Order of two Bloch levels at X in an orthorhombic lattice with space group Pban

A particle in the infinite continuum has H = −∇² + V, with

V = −0.2 C₁ − 0.1 C₂ − 0.2 C₃ − 0.1 C₄
C₁ = cos z
C₂ = cos 2z
C₃ = sin x sin y cos z
C₄ = sin 2x cos y sin z

The coordinates are the phases bᵢ·r of the cell's reciprocal basis, so ∇² = ∂x² + 1.5∂y² + 0.5∂z², with energies in units of ħ²b₁²/2m. Reciprocal vectors G = (h, j, l) have integer entries, and |G|² = h² + 1.5j² + 0.5l².

At Bloch vector k = (1/2, 0, 0), sector A is even under (x, y, z) → (−x + π, −y + π, z) and (−x + π, y, −z). Sector B is even under (−x, −y, −z), and odd under (−x, y + π, z). Bound their lowest levels, E_A and E_B, and Δ = E_B − E_A.

Bounds are rounded outwards (lower ones down, upper ones up), and each term in a sum's upper bound is rounded up. Percentages and bounds on Δ come from the printed numbers.

Term by term V ≥ −(0.2×1 + 0.1×1 + 0.2×1 + 0.1×1) = −0.6, and subdividing the cell proves V ≥ v = −0.501.

Sector A has symmetrized waves of kinetic energy 0.25, 0.75, 1.75, …, of which nine are needed.

function | kinetic energy t | mean square
f₁ = cos(x/2) + sin(x/2) | 0.25 | 1
f₂ = cos(x/2) cos z + sin(x/2) cos z | 0.75 | 1/2
f₃ = sin(x/2) sin(y + z) + cos(x/2) sin(y − z) | 2.25 | 1/2
f₄ = cos(x/2) sin(y + z) + sin(x/2) sin(y − z) | 2.25 | 1/2
f₅ = cos(x/2) cos 2z + sin(x/2) cos 2z | 2.25 | 1/2
f₆ = sin(3x/2) sin(y + z) − cos(3x/2) sin(y − z) | 4.25 | 1/2
f₇ = cos(3x/2) sin(y + z) − sin(3x/2) sin(y − z) | 4.25 | 1/2
f₈ = sin(5x/2) sin(y + z) + cos(5x/2) sin(y − z) | 8.25 | 1/2
f₉ = cos(5x/2) sin(y + z) + sin(5x/2) sin(y − z) | 8.25 | 1/2

C₁f₁ = f₂
C₂f₁ = f₅
C₃f₁ = (1/4) f₃ + (1/4) f₄ + (1/4) f₆ − (1/4) f₇
C₄f₁ = (1/4) f₆ + (1/4) f₇ + (1/4) f₈ − (1/4) f₉
Vf₁ = −0.2 f₂ − 0.05 f₃ − 0.05 f₄ − 0.1 f₅ − 0.075 f₆ + 0.025 f₇ − 0.025 f₈ + 0.025 f₉

So f₁ has energy θ = 0.25, and squared couplings (after normalization) w₂ = 0.2²/2 = 0.02, w₃ = 0.05²/2 = 0.00125, w₄ = 0.05²/2 = 0.00125, w₅ = 0.1²/2 = 0.005, w₆ = 0.075²/2 = 0.0028125, w₇ = 0.025²/2 = 0.0003125, w₈ = 0.025²/2 = 0.0003125 and w₉ = 0.025²/2 = 0.0003125. W = V − v is nonnegative with mean 0.501 in f₁, so Cauchy–Schwarz gives W ≥ |Wf₁⟩⟨Wf₁|/⟨f₁, Wf₁⟩ (Aronszajn). This rank-one term lifts the lowest level of −∇² + v from −0.251 to at least E, for any E between that and the next level, 0.249, at which Σ w/(t + v − E) ≤ 0.501²/(E + 0.251) − 0.501. At E = 0.12 the left side is 0.02/0.129 + 0.0075/1.629 + 0.003125/3.629 + 0.000625/7.629 ≤ 0.156 + 0.005 + 0.001 + 0.001 = 0.163 and the right is at least 0.175, so E_A ≥ 0.12. V averages −0.05 in f₂, so f₁ + u f₂ has energy (0.25 − 0.2 u + 0.35 u²)/(1 + 0.5 u²), and u = 0.41 gives E_A ≤ 0.21.

Sector B starts at t = 0.75, 1.75, 2.25, …, of which eleven are needed.

function | t | mean square
g₁ = sin(x/2) sin z | 0.75 | 1/4
g₂ = sin(x/2) sin 2z | 2.25 | 1/4
g₃ = cos(3x/2) cos y | 3.75 | 1/4
g₄ = cos(x/2) cos(y + 2z) | 3.75 | 1/4
g₅ = cos(x/2) cos(y − 2z) | 3.75 | 1/4
g₆ = sin(x/2) sin 3z | 4.75 | 1/4
g₇ = cos(3x/2) cos(y + 2z) | 5.75 | 1/4
g₈ = cos(3x/2) cos(y − 2z) | 5.75 | 1/4
g₉ = cos(5x/2) cos y | 7.75 | 1/4
g₁₀ = cos(5x/2) cos(y + 2z) | 9.75 | 1/4
g₁₁ = cos(5x/2) cos(y − 2z) | 9.75 | 1/4

C₁g₁ = (1/2) g₂
C₂g₁ = −(1/2) g₁ + (1/2) g₆
C₃g₁ = −(1/8) g₄ + (1/8) g₅ + (1/8) g₇ − (1/8) g₈
C₄g₁ = (1/4) g₃ − (1/8) g₇ − (1/8) g₈ − (1/4) g₉ + (1/8) g₁₀ + (1/8) g₁₁
Vg₁ = 0.05 g₁ − 0.1 g₂ − 0.025 g₃ + 0.025 g₄ − 0.025 g₅ − 0.05 g₆ − 0.0125 g₇ + 0.0375 g₈ + 0.025 g₉ − 0.0125 g₁₀ − 0.0125 g₁₁

Here θ = 0.75 + 0.05 = 0.8, and w₂ = 0.1² = 0.01, w₃ = 0.025² = 0.000625, w₄ = 0.025² = 0.000625, w₅ = 0.025² = 0.000625, w₆ = 0.05² = 0.0025, w₇ = 0.0125² = 1/6400, w₈ = 0.0375² = 9/6400, w₉ = 0.025² = 0.000625, w₁₀ = 0.0125² = 1/6400 and w₁₁ = 0.0125² = 1/6400. Now W has mean 0.551, and E = 0.787 lies between 0.249 and 1.249. The sum is 0.01/0.962 + 0.001875/2.462 + 0.0025/3.462 + 0.0015625/4.462 + 0.000625/6.462 + 0.0003125/8.462 ≤ 0.0104 + 0.0008 + 0.0008 + 0.0004 + 0.0001 + 0.0001 = 0.0126, against 0.551²/0.538 − 0.551 ≥ 0.0133, so E_B ≥ 0.787. V averages 0 in g₂, so g₁ + u g₂ has energy (0.8 − 0.2 u + 2.25 u²)/(1 + u²), and u = 0.069 gives E_B ≤ 0.794.

So far 0.577 ≤ Δ ≤ 0.674, which already puts A lower. Now let P project on a sector's n functions of least kinetic energy, listed above or not. Ritz's upper bound ignores the rest. Schur's lower bound keeps the couplings to them, but lowers V to −0.501 among them. Aronszajn's lowers W = V + 0.501 ≥ 0 to WP(PWP)⁻¹PW, and also bounds the second level, which Temple's inequality needs.

sector | n | Ritz (upper) | Schur | Aronszajn | Temple | (upper − best lower)/splitting | time
A | 1 | 0.25 | 0.10 | 0.12 | 0.05 | 22% | 7 ms
A | 3 | 0.2092 | 0.2005 | 0.2008 | 0.1790 | 1.4% | 5 ms
A | 7 | 0.2034 | 0.2021 | 0.2021 | 0.1949 | 0.22% | 6 ms
A | 17 | 0.202339 | 0.202260 | 0.202260 | 0.201221 | 0.013% | 7 ms
A | 41 | 0.20226518 | 0.20226494 | 0.20226494 | 0.20226020 | 4.1×10⁻⁵% | 12 ms
B | 1 | 0.800 | 0.787 | 0.787 | 0.762 | 2.2% | 5 ms
B | 5 | 0.7932 | 0.7909 | 0.7909 | 0.7847 | 0.39% | 5 ms
B | 12 | 0.7925 | 0.7910 | 0.7910 | 0.7861 | 0.25% | 7 ms
B | 32 | 0.791254 | 0.791217 | 0.791218 | 0.790926 | 0.0061% | 12 ms
B | 77 | 0.79121987 | 0.79121984 | 0.79121984 | 0.79121963 | 5.1×10⁻⁶% | 31 ms

Hence 0.58895466 ≤ Δ ≤ 0.58895493, and A is lower. Among all the levels at this k (uncertified), E_A is shared by bands 1 and 2 and E_B is shared by bands 5 and 6.

First-order perturbation theory gives Δ = 0.55. Second order gives 0.25 − 0.02/0.5 − 0.0075/2 − 0.003125/4 − 0.000625/8 ≈ 0.2053906 for A, which is provably too high, by about 0.53% of |Δ|. For B it gives 0.8 − 0.01/1.5 − 0.001875/3 − 0.0025/4 − 0.0015625/5 − 0.000625/7 − 0.0003125/9 ≈ 0.7916468, which is provably too high, by about 0.072% of |Δ|.

Against E_A ≈ 0.202265, at n = 7 the Ritz value, 0.203317, is 0.001052 too high and the Schur bound, 0.202157, is 0.000108 too low. The omitted part of the state has mean kinetic energy 4.4 and mean potential −0.13 (uncertified), where the bound assumes −0.501. Giving every omitted function the least of their kinetic energies, 2.75, makes the Schur bound 0.201148, which multiplies its error by 10. Using the floor −0.6 instead makes the Schur bound 0.202125, which multiplies its error by 1.3.